A few dressed operators in place of all of T1 and T2: 8 electrons in 6 orbitals of the singlet N[C]O with its N–C–O–H6 dihedral at 180°

The singlet CH₃NO (SMILES N[C]O), turned about its C–O bond so that the dihedral N–C–O–H6 is 180° (from 0°). Bond lengths in Å: N–C 1.32; C–O 1.30. We keep 8 electrons in 6 atom-centred combinations of RHF/6-31G* orbitals, and freeze the other 16. They are 1 = sp(C→O), 2 = sp(O→C), 3 = sp(O), 4 = p(N), 5 = p(C), 6 = sp(C).

H = Σ h_pq E_pq + ½ Σ (pq|rs)(E_pq E_rs − δ_qr E_ps), where E_pq = a_p†a_q + b_p†b_q, and a and b annihilate up and down electrons. Our bounds are for this finite model, defined by these rounded integrals, with h_pq = h_qp, (pq|rs) = (qp|rs) = (rs|pq) and all others zero. Repulsion integrals under 3 were replaced by their mean field. All energies are in millihartree.
h11 = −3528, h22 = −4275, h33 = −3831, h44 = −2660, h55 = −3204, h66 = −3110, h12 = −640, h13 = −28, h16 = −139, h23 = −278, h26 = 14, h36 = 104, h45 = −72
(11|11) = 793, (11|22) = 581, (11|33) = 407, (11|44) = 332, (11|55) = 603, (11|66) = 550, (22|22) = 1090, (22|33) = 730, (22|44) = 258, (22|55) = 455, (22|66) = 367, (33|33) = 882, (33|44) = 231, (33|55) = 362, (33|66) = 279, (44|44) = 683, (44|55) = 338, (44|66) = 301, (55|55) = 603, (55|66) = 540, (66|66) = 655
(12|12) = 20, (13|13) = 14, (15|15) = 51, (16|16) = 47, (23|23) = 54, (25|25) = 7, (26|26) = 8, (35|35) = 11, (36|36) = 3, (45|45) = 6, (56|56) = 72
(11|12) = 39, (11|13) = −51, (11|16) = 32, (11|23) = 17, (11|26) = −3, (11|36) = −17, (11|45) = −14, (22|12) = 21, (22|13) = −4, (22|16) = 39, (22|23) = 35, (22|26) = −54, (22|36) = −14, (22|45) = −19, (33|12) = −10, (33|13) = 38, (33|16) = 24, (33|23) = 23, (33|26) = −38, (33|45) = −15, (44|13) = −6, (44|16) = −22, (44|23) = 14, (44|26) = 5, (44|45) = −5, (55|12) = 5, (55|13) = −32, (55|16) = 10, (55|23) = 15, (55|26) = 5, (55|36) = −8, (55|45) = −8, (66|12) = −4, (66|13) = −41, (66|23) = 7, (66|26) = 22, (66|36) = −6, (66|45) = −11
(12|13) = −6, (12|16) = 9, (12|23) = 3, (12|36) = −4, (13|16) = −7, (13|23) = −4, (13|26) = −4, (13|36) = 4, (14|15) = −4, (14|56) = −4, (15|25) = −4, (15|35) = −7, (15|46) = −4, (15|56) = 29, (16|23) = −7, (16|26) = −9, (16|36) = −8, (16|45) = −6, (23|26) = −4, (23|36) = −4, (25|35) = 4, (34|35) = −3, (35|56) = −4, (46|56) = −6

Can we bound the energy E of the lowest singlet to within 0.1 with a few well-chosen sums of cubic operators? The variational 2-RDM (two-electron reduced density matrix) lower bound, or bootstrap, is a semidefinite program. Its unknowns are the one- and two-body moments (expectation values), and it minimizes ⟨H⟩ under conditions that the true state meets. The moments that it finds, the minimizer, need not be those of any state. They can be taken real, and averaged over spin rotations and the changes of orbitals' signs that leave H unchanged. We start with the sum rules ⟨N⟩ = 8, ⟨E_pq N⟩ = 8⟨E_pq⟩ and ⟨S²⟩ = 0, and with ⟨O†O⟩ ≥ 0 for every O that removes two electrons (the P condition), adds two (Q) or moves one (G). The three-index conditions T1 and T2 are large, so we impose them only on a few chosen operators, such as eigenvectors of their matrices at the current minimizer. Each can give a separate inequality, or a row of a small matrix, which covers their combinations too. At each step we try further conditions, shortlist them by their results, and from that list keep the cheapest that meets the target, or else the cheapest that gains at least half as much as the best.

For orbital 1, say, α1 = a1†a1, β1 = b1†b1, α1′ = 1 − α1, n1 = E11, m1 = 2 − n1, q1 = n1 − 1, and S1 is its spin. A configuration lists the number of electrons in each orbital. The upper bound comes from a trial state, here the lowest singlet eigenvector, at −17091.425. Its main configurations, with their weights rounded down, are 112202 34.7%, 022202 26.1%, 112112 15.4%, 022112 12.5%, 202202 6.4%, 202112 2.6%. Numbers are computed in floating point unless they are called proved. Proved bounds are rounded outwards. Unproved energies and gains can be off by 1 in their last digit, as we round them so that they add up. Working uses the printed numbers, an expectation value given without working uses the unrounded moments, and a 0 may be a small number rounded.

Step 1. P, Q and G give −17092.686, which leaves a gap of 1.261. We show a few of the moments, rounded, in units of 10⁻⁵. We mostly pick ones that differ a lot from the trial state's, or that a test below depends on.
moment | meaning | trial state | minimizer
q2m6 | excess electrons in sp(O→C) times holes in sp(C) | 548 | 222
S1·S4 | spin correlation of sp(C→O) and p(N) | −256 | −710
S1·S5 | spin correlation of sp(C→O) and p(C) | 244 | 720
S2·S5 | spin correlation of sp(O→C) and p(C) | −257 | −717
E16² | a pair from sp(C) to sp(C→O) | −2900 | −3457
E26E12 | electrons from sp(C) to sp(O→C) and from sp(O→C) to sp(C→O) | −2322 | −1820
E51E56 | electrons from sp(C→O) to p(C) and from sp(C) to p(C) | −487 | −1035
Against the trial state, the minimizer changes the terms of H that move no electrons by −0.91. Among the others, it saves most on moving two electrons from sp(C→O) and sp(C) to p(C) (−0.32), then a pair from sp(C) to sp(C→O) (−0.26), then an electron from sp(O) to sp(O→C) (−0.15).

Erdahl's T1 condition is ⟨O†O + OO†⟩ ≥ 0 for any sum O of products of three annihilators. The three-body terms cancel. T2 is like T1, but for products of a creator followed by two annihilators.
We count one eigenvector for each spin multiplet, and mark the quartets with a star. T1's lowest eigenvalues are −139, −96, −81, −67, −44, −28, −19, −19, −3.2. T2's lowest eigenvalues are −233, −205, −199, −180, −162, −159, −143, −143, −139*, −130. The lowest eigenvector of T2 begins 0.42 a2†b6a6 + 0.31 a1†b6a6 + 0.28 b2†b2b1 − 0.23 a5†b6a5 − 0.22 a5†b5a1. These terms carry 45% of its weight, and on their own give ⟨O†O + OO†⟩ = 7003, so the small terms are what makes it negative.

To find the numbered tests, we scan thousands of simple three-index inequalities at the minimizer, and pick a few that it breaks, favouring short ones with a large estimated gain.

(1) This tests the amplitude for moving two electrons from sp(C) to sp(C→O) and sp(O→C) with the T2 operators u = b6†a1a2, v = b6†a2a6 and w = b2†a2a6, writing (u,v) for ⟨u†v + vu†⟩.
(u,u) = ⟨α1α2β6′ + α1′α2′β6⟩ = ⟨1 − α1 − α2 − β6′ + α1α2 + α1β6′ + α2β6′⟩ = 100000 − 34987 − 65125 − 946 + 114 + 470 + 525 = 51
(v,v) = ⟨α2α6β6′ + α2′α6′β6⟩ = ⟨α6′ − α2α6′ + α2β6′ − α6′β6′⟩ = 946 − 533 + 525 − 902 = 36
(w,w) = ⟨α2β2′α6 + α2′β2α6′⟩ = ⟨α2 − α2β2 − α2α6′ + β2α6′⟩ = 65125 − 39330 − 533 + 525 = 25787
(u,v) = ⟨a1†a6 − a1†a6α2 − a1†a6β6′⟩ = 385 − 371 − (−32) = 46
(u,w) = ⟨a1†b2†b6a6⟩ = 1472
(v,w) = ⟨−b2†b6α2 + b2†b6α6′⟩ = −158 + 20 = −138
For O = 17u − 10v − w, (O,O) = 289(51) + 100(36) + 25787 − 340(46) − 34(1472) + 20(−138) = −24322, which is impossible. The trial state gives 4160. Mixing in 24322/28482 ≈ 85% of the trial state would repair it, so alone it can close at most that much of the gap.

T2′ extends T2 by letting each of its two squares add its own single annihilators, on any of the same orbitals, to O. Three sets in braces give the orbitals for each of O's three factors. Eigenvectors halfway to the trial state are taken at the mean of its moments and the minimizer's.
A condition's cost is its number of Lagrange multipliers: one for an equation or inequality, and r(r + 1)/2 for each spin block with r rows, which makes 2034 for P, Q and G. Its gain is the rise in the bound when we add it and solve again.
To search for good orbitals for a type of condition, we estimate the gains of many choices, solve with up to three of the most promising, and list the best. Other candidates may just take the orbitals of a numbered test. In all we solve with 12 conditions, and list 11.
condition | cost | gain
lowest T1 eigenvector | 1 | 0.171
lowest T2 eigenvector | 1 | 0.297
(1) alone | 1 | 0.109
8 lowest T1 eigenvectors as separate inequalities | 8 | 0.437
8 lowest T2 eigenvectors as separate inequalities | 8 | 0.469
16 lowest T2 eigenvectors as separate inequalities | 16 | 0.502
6 lowest T1 eigenvectors halfway to the trial state as one matrix | 21 | 0.703
8 lowest T1 eigenvectors as one matrix | 36 | 0.539
8 lowest T2 eigenvectors as one matrix | 36 | 0.553
T2′ on the commutators [H, a_p] | 171 | 0.000
T1 on {1,2}{1,5,6}{2,5,6} | 181 | 0.137
We keep the 8 lowest T2 eigenvectors as separate inequalities, and the gap falls to 0.792.

Step 2.
moment | meaning | trial state | minimizer
q2m6 | excess electrons in sp(O→C) times holes in sp(C) | 548 | 484
S1·S2 | spin correlation of sp(C→O) and sp(O→C) | −38399 | −38535
S2·S4 | spin correlation of sp(O→C) and p(N) | 248 | 547
S2·S5 | spin correlation of sp(O→C) and p(C) | −257 | −556
E54 | an electron from p(N) to p(C) | 72175 | 72241

T1's lowest eigenvalues are −80, −59, −48, −31, −26, −24, −14, −11, −7.2. T2's lowest eigenvalues are −124, −108, −98, −88, −86, −82, −81*, −76, −73*, −71. The lowest eigenvector of T2 begins 0.43 a5†b1a1 − 0.31 a5†b5a5 − 0.27 a5†b2a2 − 0.23 b4†b2b1 + 0.23 b5†b2b1. These terms carry 46% of its weight, and on their own give ⟨O†O + OO†⟩ = 2458.

(2) This tests the amplitude for moving two electrons from sp(C) to sp(C→O) and sp(O→C) with the T2 operators u = b6†a1a2, v = b6†a1a6 and w = b1†a1a6.
(u,u) = ⟨α1α2β6′ + α1′α2′β6⟩ = ⟨1 − α1 − α2 − β6′ + α1α2 + α1β6′ + α2β6′⟩ = 58
(v,v) = ⟨α1α6β6′ + α1′α6′β6⟩ = ⟨α6′ − α1α6′ + α1β6′ − α6′β6′⟩ = 36
(w,w) = ⟨α1β1′α6 + α1′β1α6′⟩ = ⟨α1 − α1β1 − α1α6′ + β1α6′⟩ = 25710
(u,v) = ⟨−a2†a6 + a2†a6α1 + a2†a6β6′⟩ = 16
(u,w) = ⟨−a2†b1†b6a6⟩ = −1322
(v,w) = ⟨−b1†b6α1 + b1†b6α6′⟩ = −664
For O = 16u + 8v + w, (O,O) = 256(58) + 64(36) + 25710 + 256(16) + 32(−1322) + 16(−664) = −5970, which is impossible. The trial state gives 3085.

condition | cost | gain
(2) with any coefficients | 6 | 0.016
8 lowest T1 eigenvectors as separate inequalities | 8 | 0.108
8 lowest T2 eigenvectors as separate inequalities | 8 | 0.182
8 lowest T2 eigenvectors halfway to the trial state as one matrix | 24 | 0.254
8 lowest T2 eigenvectors as one matrix | 29 | 0.237
8 lowest T1 eigenvectors as one matrix | 36 | 0.207
8 lowest T1 eigenvectors halfway to the trial state as one matrix | 36 | 0.244
9 lowest T1 eigenvectors as one matrix | 45 | 0.217
8 lowest T2 eigenvectors in one matrix with those kept | 121 | 0.323
We keep the 8 lowest T2 eigenvectors as separate inequalities, and the gap falls to 0.610.

Step 3.
moment | meaning | trial state | minimizer
q2m6 | excess electrons in sp(O→C) times holes in sp(C) | 548 | 420
S1·S2 | spin correlation of sp(C→O) and sp(O→C) | −38399 | −38519
S1·S4 | spin correlation of sp(C→O) and p(N) | −256 | −203
S2·S4 | spin correlation of sp(O→C) and p(N) | 248 | 201
E54 | an electron from p(N) to p(C) | 72175 | 72247

T1's lowest eigenvalues are −59, −42, −38, −24, −19, −18, −11, −6.0, −5.8. T2's lowest eigenvalues are −101, −79, −66, −63*, −55, −53, −50, −46, −46*, −44. The lowest eigenvector of T2 begins 0.30 a5†b2a2 − 0.29 b5†b2b1 − 0.28 a5†b2a1 − 0.24 a5†b1a1 − 0.24 a5†b5a5. These terms carry 37% of its weight, and on their own give ⟨O†O + OO†⟩ = 1153.

(3) This tests the amplitude for moving two electrons from sp(C) to sp(C→O) and sp(O→C) with the T2 operators u = b6†a1a2 and v = b1†a1a6.
(u,u) = ⟨α1α2β6′ + α1′α2′β6⟩ = ⟨1 − α1 − α2 − β6′ + α1α2 + α1β6′ + α2β6′⟩ = 100000 − 34984 − 65135 − 930 + 120 + 414 + 563 = 48
(v,v) = ⟨α1β1′α6 + α1′β1α6′⟩ = ⟨α1 − α1β1 − α1α6′ + β1α6′⟩ = 34984 − 9295 − 419 + 414 = 25684
(u,v) = ⟨−a2†b1†b6a6⟩ = −1273
For O = 20u + v, (O,O) = 400(48) + 25684 + 40(−1273) = −6036, which is impossible. The trial state gives 3259. So alone it can close at most 6036/9295 ≈ 65% of the gap.

condition | cost | gain
lowest T1 eigenvector | 1 | 0.032
(3) alone | 1 | 0.010
8 lowest T1 eigenvectors as separate inequalities | 8 | 0.113
8 lowest T2 eigenvectors as separate inequalities | 8 | 0.227
9 lowest T1 eigenvectors as separate inequalities | 9 | 0.113
16 lowest T2 eigenvectors as separate inequalities | 16 | 0.233
8 lowest T2 eigenvectors as one matrix | 29 | 0.254
8 lowest T1 eigenvectors as one matrix | 36 | 0.147
T2 on {6}†{1,2,6}{1,2,6} | 51 | 0.002
8 lowest T2 eigenvectors in one matrix with those kept | 256 | 0.335
We keep the 8 lowest T2 eigenvectors as separate inequalities, and the gap falls to 0.383.

Step 4. The unit is now 10⁻⁴.
moment | meaning | trial state | minimizer
S1·S4 | spin correlation of sp(C→O) and p(N) | −26 | −35
S1·S5 | spin correlation of sp(C→O) and p(C) | 24 | 35
S2·S5 | spin correlation of sp(O→C) and p(C) | −26 | −35
E13 | an electron from sp(O) to sp(C→O) | −5 | −4
E56² | a pair from sp(C) to p(C) | −1488 | −1509
Against the trial state, the minimizer changes the terms of H that move no electrons by −0.29. Among the others, it saves most on moving a pair from sp(C) to p(C) (−0.15), then an electron from sp(O) to sp(C→O) (−0.10), then an electron from sp(C) to sp(C→O) (−0.05).

T1's lowest eigenvalues are −2.6, −1.7, −1.4, −1.2, −0.3. T2's lowest eigenvalues are −5.6, −4.9, −4.6, −4.5, −4.0, −3.8, −3.6*, −3.5, −3.2*, −3.2. The lowest eigenvector of T2 begins 0.31 a6†b6a5 − 0.30 a2†b6a5 − 0.28 a5†b5a5 − 0.28 b2†b6b5 − 0.22 a1†a5b1. These terms carry 39% of its weight, and on their own give ⟨O†O + OO†⟩ = 343.

We solve with 10 conditions, and list 9.
condition | cost | gain
lowest T1 eigenvector | 1 | 0.016
lowest T2 eigenvector | 1 | 0.031
5 lowest T1 eigenvectors as separate inequalities | 5 | 0.026
8 lowest T2 eigenvectors as separate inequalities | 8 | 0.078
4 lowest T1 eigenvectors halfway to the trial state as one matrix | 10 | 0.031
5 lowest T1 eigenvectors as one matrix | 15 | 0.029
8 lowest T2 eigenvectors as one matrix | 29 | 0.090
T1 on {5}{1,2}{2,3,6} | 81 | 0.002
8 lowest T2 eigenvectors in one matrix with those kept | 441 | 0.176
We keep the 8 lowest T2 eigenvectors as one matrix, and the gap falls to 0.293.

Step 5.
moment | meaning | trial state | minimizer
S1·S5 | spin correlation of sp(C→O) and p(C) | 24 | 27
S2·S4 | spin correlation of sp(O→C) and p(N) | 25 | 27
S2·S5 | spin correlation of sp(O→C) and p(C) | −26 | −29
E16 | an electron from sp(C) to sp(C→O) | 85 | 87
E56² | a pair from sp(C) to p(C) | −1488 | −1507

T1's lowest eigenvalues are −1.4, −1.4, −0.9, −0.6, −0.2. T2's lowest eigenvalues are −3.0, −2.7, −2.6, −2.4, −2.2, −2.1, −2.0, −2.0, −1.9*, −1.9*. The lowest eigenvector of T2 begins 0.25 a6†b6a4 + 0.24 b5†b2b1 − 0.23 a6†b4a2 − 0.23 b4†b6b2 + 0.21 b6†b6b4. These terms carry 27% of its weight, and on their own give ⟨O†O + OO†⟩ = 526.

condition | cost | gain
5 lowest T1 eigenvectors as separate inequalities | 5 | 0.021
8 lowest T2 eigenvectors as separate inequalities | 8 | 0.039
4 lowest T1 eigenvectors halfway to the trial state as one matrix | 10 | 0.022
5 lowest T1 eigenvectors as one matrix | 15 | 0.022
8 lowest T2 eigenvectors as one matrix | 36 | 0.057
T2 on {4,5}†{1}{1,2,6} | 65 | 0.001
16 lowest T2 eigenvectors as one matrix | 88 | 0.069
8 lowest T2 eigenvectors in one matrix with those kept | 709 | 0.132
We keep the 16 lowest T2 eigenvectors as one matrix, and the gap falls to 0.224.

Step 6. The unit is now 10⁻⁵.
moment | meaning | trial state | minimizer
S1·S5 | spin correlation of sp(C→O) and p(C) | 244 | 272
S2·S4 | spin correlation of sp(O→C) and p(N) | 248 | 275
S2·S5 | spin correlation of sp(O→C) and p(C) | −257 | −285
E16 | an electron from sp(C) to sp(C→O) | 851 | 1158
E51E56 | electrons from sp(C→O) to p(C) and from sp(C) to p(C) | −487 | −611

T1's lowest eigenvalues are −9.7, −7.5, −7.0, −3.1, −1.8. T2's lowest eigenvalues are −22, −21, −19, −19, −17*, −17, −15, −15, −14, −13*. The lowest eigenvector of T2 begins 0.27 a5†b5a5 − 0.26 a5†b1a1 + 0.24 b5†b2b1 + 0.22 a4†b2a2 − 0.21 a4†a5b4. These terms carry 29% of its weight, and on their own give ⟨O†O + OO†⟩ = 2600.

condition | cost | gain
lowest T1 eigenvector | 1 | 0.004
5 lowest T1 eigenvectors as separate inequalities | 5 | 0.005
3 lowest T1 eigenvectors halfway to the trial state as one matrix | 6 | 0.006
8 lowest T2 eigenvectors as separate inequalities | 8 | 0.022
5 lowest T1 eigenvectors as one matrix | 15 | 0.005
8 lowest T2 eigenvectors as one matrix | 29 | 0.041
8 lowest T2 eigenvectors halfway to the trial state as one matrix | 29 | 0.047
8 lowest T2 eigenvectors in one matrix with those kept | 1212 | 0.106
We keep the 8 lowest T2 eigenvectors in one matrix with those kept, and the gap falls to 0.118.

We stop here, at our limit of six steps.

These six additions cost 1353, and fall short of the target. Leaving out each addition in turn would lose 0.000, 0.000, 0.000, 0.000, 0.000 and 0.106. For comparison, P, Q and G would leave 0.428 with all of T1 at a cost of 2695, or 0.003 with all of T2′ at a cost of 30201.

For the conditions that we kept, the Lagrange multipliers write H as a constant plus terms with nonnegative expectation values (a sum-of-squares certificate, too long to print). Rounding them and the trial state, checking in exact arithmetic and rounding the result outwards proves −17091.544 ≤ E ≤ −17091.425.
Evaluating the certificate in the trial state shows where the remaining gap is, rounded so as to add up: 0.009 in P, 0.019 in Q, 0.028 in G and 0.062 in step 6's addition. The other conditions have under 0.001 each.